A band-filling lower bound for the attractive Hubbard model on the pyrochlore lattice at n = 1

Spin-½ electrons move on an infinite three-dimensional lattice with sites A, B, C and D in each cell. Each cell's bonds, with the far end's cell offset in brackets, are A–B, A–C, A–D, B–C, B–D, C–D, B–A(1,0,0), C–A(0,1,0), D–A(0,0,1), B–D(1,0,−1), B–C(1,−1,0), C–D(0,1,−1). Each site has six bonds.

  H = −Σ_bonds t T_ij + Σ_sites U d_i,

with T_ij = Σ_σ (c†_iσ c_jσ + h.c.), n_i = n_i↑ + n_i↓ and d_i = n_i↑ n_i↓. Here t = 1 and U = −4. There is n = 1 electron per site, and e is the ground-state energy per site. How well does Pauli's principle for the Hubbard operators bound e?

Bounds are rounded outwards (lower ones down, upper ones up). Gaps and percentages come from the printed numbers.

All sites are equivalent, so a ground state averaged over lattice symmetries and spin rotations has ⟨n_iσ⟩ = 1/2. Split c_σ into ξ_σ = c_σ(1 − n_−σ) and η_σ = c_σ n_−σ. Their mean anticommutators are 1/2 and 1/2, with no cross term. On a site Σ_σ η†η = 2d and ξ†η = 0, so for any μ and λ, H − μN is a quadratic form in (ξ, η). Each level ε of the hopping matrix gives it the block [[ε − μ, ε − λ], [ε − λ, ε − μ − 2]]. Since 0 ≤ A†A ≤ {A, A†} for any sum A of these operators, the matching block of occupations lies between 0 and diag(1/2, 1/2). Its least energy f is the sum of the negative eigenvalues of that diagonal matrix times the form's block. They solve E² − τE + D = 0, with τ the product's trace and D its determinant. With both spins,
  e ≥ μ + 2 avg f(ε),
where avg is the mean over the levels.

At wave vector k the levels solve ε⁴ − (12 + 2 cos k₁ + 2 cos k₂ + 2 cos k₃ + 2 cos(k₁ − k₃) + 2 cos(k₁ − k₂) + 2 cos(k₂ − k₃))ε² + (16 + 8 cos k₁ + 8 cos k₂ + 8 cos k₃ + 8 cos(k₁ − k₃) + 8 cos(k₁ − k₂) + 8 cos(k₂ − k₃))ε − 8 cos k₁ − 8 cos k₂ − 8 cos k₃ − 8 cos(k₁ − k₃) − 8 cos(k₁ − k₂) − 8 cos(k₂ − k₃) = 0. Let w sum the products of t over the walks of j steps from A to each site. By j:
    1: 1 on B(−1,0,0), C(0,−1,0), D(0,0,−1), B, C, D. Σw² = 6.
    2: 6 on A; 2 on 6 sites; 1 on 18 sites. Σw² = 78.
    3: 13 on 6 sites; 12 on A; 4 on 18 sites; 2 on 6 sites; 1 on 42 sites. Σw² = 1512.
    4: 78 on A; 50 on 6 sites; 25 on 12 sites; 24 on 6 sites; 12 on 6 sites; 8 on 12 sites; 7 on 24 sites; 6 on 6 sites; 2 on 24 sites; 1 on 54 sites. Σw² = 35214.
    5: 300 on A; 252 on 6 sites; 126 on 12 sites; 120 on 6 sites; 80 on 6 sites; 56 on 12 sites; 48 on 24 sites; 41 on 6 sites; 20 on 6 sites; 18 on 12 sites; 16 on 6 sites; 10 on 24 sites; 9 on 24 sites; 8 on 6 sites; 4 on 18 sites; 2 on 66 sites; 1 on 42 sites. Σw² = 902496.
    6: 1512 on A; 1176 on 6 sites; 682 on 12 sites; 641 on 6 sites; 460 on 6 sites; 348 on 12 sites; 291 on 24 sites; 242 on 6 sites; 156 on 6 sites; 140 on 12 sites; 120 on 6 sites; 83 on 12 sites; 80 on 12 sites; 72 on 24 sites; 62 on 6 sites; 44 on 18 sites; 25 on 24 sites; 24 on 12 sites; 22 on 6 sites; 21 on 24 sites; 14 on 12 sites; 12 on 24 sites; 10 on 6 sites; 6 on 26 sites; 3 on 48 sites; 2 on 54 sites; 1 on 54 sites. Σw² = 24590208.
The moment M_j = avg ε^j is (−1)^j w at the start, and M_2j = Σw². These and longer walks give M_1 = 0, M_2 = 6, M_3 = −12, M_4 = 78, M_5 = −300, M_6 = 1512, M_7 = −7056 and M_8 = 35214.

A site's |t| add up to 6, so x = ε/6 lies in [−1, 1], and any polynomial p(x) ≤ f there gives a bound. It suffices that p ≤ 0, p ≤ τ and p² − τp + D ≥ 0, which exact root isolation confirms. The mean of x^j is M_j/6^j.
  μ = −1.1, λ = 0: τ = ε + 0.1, D = 0.05ε − 0.2475, p = −3.4x² + 3x − 0.707, and −1.1 + 2(−0.707 − 3.4 × 1/6) gives e ≥ −3.6474.
  μ = −0.2, λ = 1: τ = ε − 0.8, D = 0.1ε − 0.34, p = −2.2x⁴ − 4.553x³ − 3.401x² + 4.82x − 1.142, and −0.2 + 2(−1.142 − 3.401 × 1/6 − 4.553 × (−1/18) − 2.2 × 13/216) gives e ≥ −3.3766.
  μ = 0, λ = 1: τ = ε − 1, D = −0.25, p = 2.511x⁶ + 4.001x⁵ − 1.142x⁴ − 5.376x³ − 3.684x² + 4.868x − 1.228, and 0 + 2(−1.228 − 3.684 × 1/6 − 5.376 × (−1/18) − 1.142 × 13/216 + 4.001 × (−25/648) + 2.511 × 7/216) gives e ≥ −3.3701.
For the last, with each entry rounded from its exact value:
ε | τ | D | roots | f | p
−6 | −7.000 | −0.250 | −7.036, 0.036 | −7.036 | −7.036
−4.5 | −5.500 | −0.250 | −5.545, 0.045 | −5.545 | −5.547
−3 | −4.000 | −0.250 | −4.062, 0.062 | −4.062 | −4.068
−1.5 | −2.500 | −0.250 | −2.596, 0.096 | −2.596 | −2.599
0 | −1.000 | −0.250 | −1.207, 0.207 | −1.207 | −1.228
1.5 | 0.500 | −0.250 | −0.309, 0.809 | −0.309 | −0.325
3 | 2.000 | −0.250 | −0.118, 2.118 | −0.118 | −0.294
4.5 | 3.500 | −0.250 | −0.070, 3.570 | −0.070 | −0.882
6 | 5.000 | −0.250 | −0.050, 5.050 | −0.050 | −0.050

Upper bounds come from trial states. Uncorrelated sites, filled at random so as to minimize just the on-site terms, have energy −2. A BCS state (on-site pair amplitudes up to 0.30) gives e ≤ −3.1077. Separate rods holding 17/24 of the bonds, in matrix-product states of bond dimension 50, give e ≤ −2.8397. A gap is the distance from a lower bound to −3.1077, relative to the energy −2 + 3.1077 = 1.1077 gained over the uncorrelated sites.

Higher degrees use longer walks:
highest degree allowed | μ | λ | lower bound | gap | seconds
2 | −1.1 | 0 | −3.6474 | 49% | 0.3
4 | −0.2 | 1 | −3.3766 | 24% | 0.4
6 | 0 | 1 | −3.3701 | 24% | 0.3
8 | −0.21 | 0.84 | −3.3619 | 23% | 0.4
12 | −0.34 | 0.82 | −3.3560 | 22% | 0.4
16 | −0.2 | 0.83 | −3.3552 | 22% | 1
24 | −0.28 | 0.83 | −3.3551 | 22% | 1

Bounding the two parts of H separately gives −2.0004 for the free band (at degree 24) and −2 for the on-site term, or −4.0004 together, a gap of 81%. The table's last row closes 72% of that. With λ = μ, so that no multiple of ξ†η = 0 is added to H − μ Σ c†c, degree 24 gives −3.6949 in place of −3.3551.

Anderson's bound instead spreads one cell of H − μN over equivalent terms of an operator h on the sites A001 B001 C001 D001 D010 A011, numbered from 1, and takes its lowest level over all particle numbers. Sites are named by position, so B100 is site B of cell (1,0,0). The best weights, at μ = −0.61, round to
  h = −4.6(T_12 + T_14 + T_24)/3 − 6.5(T_13 + T_23 + T_34)/3 − 0.89(T_35 + T_36)/2 − 0.01 T_56 − 5.35(d_1 + d_2 + d_4)/3 − 10.65 d_3 − 1.29(n_1 + n_2 + n_4)/3 + 3.74 n_3 − 0.01(n_5 + n_6)/2.
With 0, 1, 2, … electrons the lowest levels are about 0.00, −5.10, −11.23, −11.34, −11.533, −11.528, −11.531, −11.526, −11.521, −11.47, −11.46, −11.20, −11.12. The proved minimum gives e ≥ [−11.5327 − 0.61 × 4]/4 ≥ −3.4932. A separate certificate, not shown, has less rounded coefficients, and its own minimum over all particle numbers gives −3.4921.
Below, n varies, and new upper bounds are from mean-field states.
n | separate parts | degree 24 | cluster | upper bound
1/4 | −1.6339 | −1.2868 | −1.6067 | −1.1989
1/2 | −2.9027 | −2.2867 | −2.6635 | −2.1477
3/4 | −3.6364 | −2.9346 | −3.2471 | −2.7250
1 | −4.0004 | −3.3551 | −3.4921 | −3.1077
The cluster never beats the degree-24 bound here.

Result: −3.3551 ≤ e ≤ −3.1077, a gap of 22%. The lower bound comes from band filling at degree 24, by a separate certificate that is not shown.